Bosons with three-body repulsion on the honeycomb lattice with second neighbours at filling 1

Each site of the infinite honeycomb lattice with second neighbours (short bonds to first and long bonds to second neighbours) holds any number of bosons, n = b†b. A site has 3 short bonds and 6 long bonds.
H = −Σ_short K_ij − 0.1 Σ_long K_ij + Σ u_i, with K_ij = b_i†b_j + h.c. and u = ½n(n − 1) + n(n − 1)(n − 2).
Bound e, the lowest energy per site at mean density ⟨n⟩ = 1.

Bounds and percentage ranges are rounded outwards (lower ends down, upper ends up). Gaps and other percentages come from the printed numbers.

Anderson's bound writes H as a sum of overlapping cluster Hamiltonians h, each at least its lowest level. A chemical potential handles the density: replacing u by v = u + 2n shifts e by 2. Each h conserves N = Σ n, so small N can be diagonalized (levels at or near the minimum are rounded down, to certified floors). For the tail of large N, h is bounded by a sum of one-site floors, since ±K_ij ≤ n_i + n_j.
A short bond has h = −K₁₂ + (5/18)(v₁ + v₂). On |1, 1⟩, |2, 0⟩ (symmetrized) it is [10/9, −2; −2, 25/18]. For N = 0…4 the lowest levels are 0, −0.444, −0.7549, −0.675, 0.009. For whole n the floor is (5/18)n³ − (25/36)n² − (1/36)n ≥ 2n − 29/6 on each end, so h ≥ 2N − 29/3, which is at least 0.3333 from N = 5 on.
A long bond has 0.1 times the h of a short bond.
So e ≥ −2 + 3/2 × (−0.7549) + 3 × (−0.0755) ≥ −3.359.

For the star of bonds around a site, let h be 0.48u + 1.06n at the centre, plus the mean of 0.33u + 0.96n − 1.5K over its 3 short neighbours, plus the mean of 0.19u + 0.09n − 0.3K over its 6 long neighbours. For N = 0…12 the lowest levels are 0, −0.268, −0.485, −0.633, −0.725, −0.785, −0.829, −0.859, −0.878, −0.8879, −0.8875, −0.877, −0.855, and none is below −0.820 from there to N = 25. For whole n the floor is 0.48n³ − 1.2n² − 0.02n ≥ 0.3n − 1.6 on the centre, 0.11n³ − 0.275n² − 0.015n ≥ 0.3n − 0.85 on each of 3 tips and (19/600)n³ − (19/240)n² + 0.0125n ≥ 0.3n − 0.72 on each of 6 tips, so h ≥ 0.3N − 8.47, which is at least −0.67 from N = 26 on. The stars add up to H with u replaced by u + 2.11n, so e ≥ −2.11 − 0.8879 ≥ −2.998.

Trial states bound e from above. The best Gutzwiller product of one-site states that was found has probabilities P(0), P(1), … ≈ 0.285, 0.459, 0.229, 0.026, 0.001, <0.001, … with |⟨b⟩| = 0.96. From its unrounded amplitudes, on-site energy 0.493 and hopping −3.349 give e ≤ −2.856. Products of clusters of 2 sites, holding 1/3 of the short bonds, give −2.868. Those of 3 sites, holding 4/9 of the short bonds and 1/9 of the long bonds, give −2.873. Those of 4 sites, holding 1/2 of the short bonds and 1/4 of the long bonds, give −2.877.

In the table, a cluster's bonds first have equal weights within a class, each with its share of its ends. Then each u, n and bond gets its own weight. The chemical potential is optimized for every entry. Sectors up to the listed N are certified one by one, on symmetric states, which hold the lowest level by Perron–Frobenius. A 4-clique is four mutually bonded sites. An asterisk means that the tail's floor is reached, so a higher N could do better. Gaps from the reweighted bounds to −2.877 are relative to T = 3.35, the size of the hopping energy in the cluster product.
clusters | sites | N ≤ | states in the largest sector | e ≥ (equal) | e ≥ (reweighted) | gap | seconds
bonds | 2, 2 | 24 | 13 | −3.359 | −3.359 | 14% | 0.1
triangles | 3, 3, 3 | 8 | 25 | −3.180 | −3.178 | 9.0% | 0.1
4-cliques | 4 | 10 | 67 | −3.095 | −3.094 | 6.5% | 0.07
stars | 10 | 24 | 83762 | −3.071* | −2.998* | 3.6% | 130

For the stars, leaving the weights of n or of u unoptimized gives −3.009 or −3.069. With all weights free, also making equivalent sites agree on every P(n) up to n = 4 gives −2.994. Thus −2.994 ≤ e ≤ −2.877, and the Gutzwiller bound is too high by 0.62% to 4.2% of T.

With the hopping scaled by s, using reweighted 4-cliques:
s | e ≥ | Gutzwiller e ≤ | its largest |⟨b⟩|
1/4 | −0.567 | −0.468 | 0.89
1/2 | −1.382 | −1.223 | 0.93
3/4 | −2.230 | −2.027 | 0.95
5/4 | −3.966 | −3.699 | 0.97
3/2 | −4.845 | −4.553 | 0.98
2 | −6.613 | −6.281 | 0.98
As e is concave in s, the true hopping energy at s = 1 is at least (−6.613 + 2.877)/1 = −3.736 and at most (−2.877 + 0.567)/0.75 = −3.08.